Exact dimer ground states of a spin-(3/2, 3/2, 1, 1) chain with two dimers per cell

Each cell n ∈ ℤ has spins aₙ, bₙ, cₙ and dₙ of lengths 3/2, 3/2, 1 and 1 (ħ = 1), in that order. With Tₙ = aₙ + bₙ and Uₙ = cₙ + dₙ,

H = D + λV, D = Σₙ [0.5 Tₙ² + 0.5 Uₙ²], V = Σₙ [cₙ·Tₙ + 2 aₙ₊₁·Tₙ].

Singlets on these dimers have energy 0. Bracket the range −λ₋ ≤ λ ≤ λ₊ in which no state is lower.

Bounds are rounded outwards (lower ones down, upper ones up), but values after ≈ are rounded to the nearest. Percentages come from the printed bounds.

If C is a spin, or a sum of spins, outside a dimer of total spin T, and has length at most ℓ, then −r T²/2 ≤ C·T ≤ ℓ T²/2, with r = 1 for ℓ = ½ and ℓ + 1 otherwise, the triplet being the worst case. H ≥ 0 as long as each dimer's term in D pays for its terms in λV.

For λ > 0, the terms of V, grouped by dimer, obey (cₙ + aₙ₊₁)·Tₙ + aₙ₊₁·Tₙ ≥ −(7/2 + 5/2) Tₙ²/2, so λ₊ ≥ 1/6. H is also the sum of the translates of

0.5 T₁² + 0.5 U₁² + λ[c₁·T₁ + 2 a₂·T₁],

which on a₁…a₂ first turns negative at |λ| = 0.1928 for total spin ½, 0.3320 for 3/2, 0.5510 for 5/2 and 0.8161 for 7/2 (and no sooner for any other), so λ₊ ≥ 0.192.

Any state with ⟨λV⟩ < 0 wins once |λ| > ⟨D⟩/|⟨V⟩|. Trial states that gained little or nothing are left out. As a product state that repeats every cell, couple b₁ with a₂ to a singlet, so that ⟨b₁·a₂⟩ = −15/4; couple c₁ with d₁ to a singlet, so that ⟨c₁·d₁⟩ = −2. Per cell this has ⟨D⟩ = 15/4 and ⟨V⟩ = −15/2, so λ₊ ≤ 1/2. The best state of a finite run, with singlets elsewhere, gives λ₊ ≤ 0.3450 on a₁…b₂ (total spin 1). Matrix-product states of bond dimension χ give λ₊ ≤ 0.8955/3.1302 ≤ 0.2861 (χ = 8), 0.7018/2.6626 ≤ 0.2636 (χ = 16) and 0.7362/2.8477 ≤ 0.2586 (χ = 32). Sharing each term among its copies in a cluster, equally or optimally, gives these lower bounds on λ₊:

best cluster tried of each length | equal shares | optimized | short of 0.2586 by | time
a₁…a₂ | 0.192 | 0.192 | 26% | 0.05 s
a₁…b₂ | 0.179 | 0.202 | 22% | 0.1 s
d₁…b₃ | 0.179 | 0.202 | 22% | 1 s

So 0.202 ≤ λ₊ ≤ 0.2586. The lower bound comes from the row a₁…b₂, and the upper from the state with χ = 32, by separate certificates that are not printed.

For λ < 0, the terms of −V, grouped by dimer, obey −(cₙ + aₙ₊₁)·Tₙ − aₙ₊₁·Tₙ ≥ −(5/2 + 3/2) Tₙ²/2, so λ₋ ≥ 1/4. H is also the sum of the translates of

0.5 T₁² + 0.5 U₁² + λ[c₁·T₁ + 2 a₂·T₁],

which on a₁…a₂ first turns negative at |λ| = 0.3047 for total spin 5/2, 0.4276 for 7/2, 0.5436 for 9/2 and 0.6239 for 11/2 (and no sooner for any other), so λ₋ ≥ 0.304.

As a product state that repeats every cell, couple b₁ + c₁ (spin 5/2) with d₁ to total spin 3/2, pointing up, so that ⟨b₁·d₁⟩ = −21/10, ⟨c₁·d₁⟩ = −7/5, ⟨bᶻ₁⟩ = 63/50, ⟨cᶻ₁⟩ = 21/25 and ⟨dᶻ₁⟩ = −3/5; point a₁ up. Per cell this has ⟨D⟩ = 156/25 and ⟨V⟩ = 276/25, so λ₋ ≤ 13/23 ≈ 0.5652. Finite runs give λ₋ ≤ 0.4250 on a₁…b₂ (total spin 1). Matrix-product states give λ₋ ≤ 1.1804/3.1589 ≤ 0.3737 (χ = 8), 0.7560/2.1765 ≤ 0.3474 (χ = 16) and 0.7373/2.1357 ≤ 0.3453 (χ = 32). Optimally weighted clusters of up to 7 spins add nothing visible to 0.304. So 0.304 ≤ λ₋ ≤ 0.3453. The upper bound comes from the state with χ = 32, by a separate certificate that is not printed.